Effective mass along ∇y from the ground state's density, in a monoclinic lattice with space group Pm

In the infinite continuum, H = −∇² + (∇²√ρ)/√ρ has ground state √ρ, where

ρ = 1 − 0.2 C₁ − 0.3 C₂ + 0.4 C₃ + 0.2 C₄
C₁ = cos y
C₂ = cos x
C₃ = sin x cos y
C₄ = cos z

The coordinates are the phases of the reciprocal basis vectors, in which ∇² = ∂x² + 0.5∂x∂z + 0.75∂y² + 2∂z². For small k along ∇y the lowest band is φ|k|². Bound φ = m/m*, which is also a mean-field condensate's superfluid fraction at this density.

Bounds are rounded outwards (lower ones down, upper ones up). Percentages come from the printed numbers.

For periodic u, the state √ρ exp(iκ(y + u)) has energy κ²J, where J = ⟨ρ|∇(y + u)|²⟩ is a mean over the cell. The best u is exact to order κ², so φ = min J/0.75. Subdividing the cell proves 0.09 ≤ ρ ≤ 1.91, so φ ≥ 0.09. By Cauchy–Schwarz, any conserved current also gives a lower bound. A uniform one gives φ ≥ 1/⟨1/ρ⟩ ≥ 0.83, and straight streamlines (Leggett) the mean of each line's harmonic mean, φ ≥ 0.92. At fixed y, ρ averages to 1 − 0.2 cos y, so the best u(y) gives the harmonic mean of that, φ ≤ 0.980.

Any u has a residual r = ∇·ρ∇(y + u), and correcting it would lower J by exactly ⟨r (−∇·ρ∇)⁻¹ r⟩. Replacing ρ there by its extremes puts the minimum between J − R/0.09 and J − R/1.91, where R = ⟨r (−∇²)⁻¹ r⟩. These ten waves are needed, with −∇²f = tf:

wave | t | mean square
f₁ = sin y | 0.75 | 1/2
f₂ = sin x sin y | 1.75 | 1/4
f₃ = cos x sin y | 1.75 | 1/4
f₄ = sin y cos z | 2.75 | 1/4
f₅ = sin 2y | 3 | 1/2
f₆ = sin(x − z) sin y | 3.25 | 1/4
f₇ = sin x sin 2y | 4 | 1/4
f₈ = sin(x + z) sin y | 4.25 | 1/4
f₉ = sin 2x sin y | 4.75 | 1/4
f₁₀ = cos 2x sin 2y | 7 | 1/4

∇y·∇C₁ = −0.75 f₁, ∇y·∇C₂ = 0, ∇y·∇C₃ = −0.75 f₂ and ∇y·∇C₄ = 0. So u = 0 has r = 0.15 f₁ − 0.3 f₂ and R = 0.15²×(1/2)/0.75 + 0.3²×(1/4)/1.75 ≈ 0.02786, giving 0.587 ≤ φ ≤ 0.981, which gains nothing from below. Next vary u in f₁ and f₂.

−∇·(C₁∇f₁) = (3/4) f₅
−∇·(C₂∇f₁) = (3/4) f₃
−∇·(C₃∇f₁) = (3/4) f₇
−∇·(C₄∇f₁) = (3/4) f₄
−∇·(C₁∇f₂) = (5/4) f₇
−∇·(C₂∇f₂) = (11/8) f₉
−∇·(C₃∇f₂) = (3/8) f₅ − (7/8) f₁₀
−∇·(C₄∇f₂) = (3/4) f₆ + f₈

With coefficients c₁ and c₂, J = 0.75 − 0.15 c₁ + 0.15 c₂ + 0.375 c₁² + 0.4375 c₂². Near its minimum, u = 0.2 f₁ − 0.17 f₂ has J ≈ 0.7221 and
r = −0.0025 f₂ + 0.045 f₃ − 0.03 f₄ + 0.0555 f₅ + 0.0255 f₆ − 0.1025 f₇ + 0.034 f₈ − 0.070125 f₉ − 0.0595 f₁₀.
Then R ≈ 0.00205 (its largest parts being 32% from f₇, 25% from f₅ and 14% from f₃), so 0.932 ≤ φ ≤ 0.962. The best u has the symmetry of ∇y·∇ρ, and all such waves up to a cutoff give:

symmetrized waves in u | J/0.75 ≤ | φ ≥ | φ ≤ | width/(1 − φ) | time
3 with t ≤ 1.75 | 0.963 | 0.935 | 0.962 | 66% | 0.9 ms
8 with t ≤ 3.25 | 0.962 | 0.942 | 0.961 | 47% | 0.9 ms
18 with t ≤ 5.5 | 0.9600 | 0.9551 | 0.9598 | 12% | 1 ms
41 with t ≤ 9.75 | 0.95944 | 0.95840 | 0.95940 | 2.5% | 2 ms
92 with t ≤ 15.75 | 0.95932 | 0.95914 | 0.95931 | 0.42% | 3 ms
203 with t ≤ 26 | 0.959288 | 0.959260 | 0.959286 | 0.064% | 5 ms
449 with t ≤ 43 | 0.9592826 | 0.9592801 | 0.9592825 | 0.0059% | 13 ms

So 1.0424457 ≤ m*/m ≤ 1.0424484. Second order in ρ − 1 gives 1 − 0.02786/0.75, which is provably too high, by about 8.8% of 1 − φ. Along ∇x, φ lies in [0.9252, 0.9253], so that direction is heavier. Along ∇z, φ lies in [0.9756, 0.9757], so that direction is lighter.

Changing the modulation gives:

ρ | second order | certified φ
1 − 0.1 C₁ − 0.15 C₂ + 0.2 C₃ + 0.1 C₄ | 0.9907 | [0.9905, 0.9906]
1 − 0.3 C₂ + 0.4 C₃ + 0.2 C₄ | 0.9829 | [0.9819, 0.9820]
1 − 0.2 C₁ + 0.4 C₃ + 0.2 C₄ | 0.9629 | [0.9604, 0.9605]
1 − 0.2 C₁ − 0.3 C₂ + 0.2 C₄ | 0.9800 | [0.9792, 0.9793]
1 − 0.2 C₁ − 0.3 C₂ + 0.4 C₃ | 0.9629 | [0.9598, 0.9599]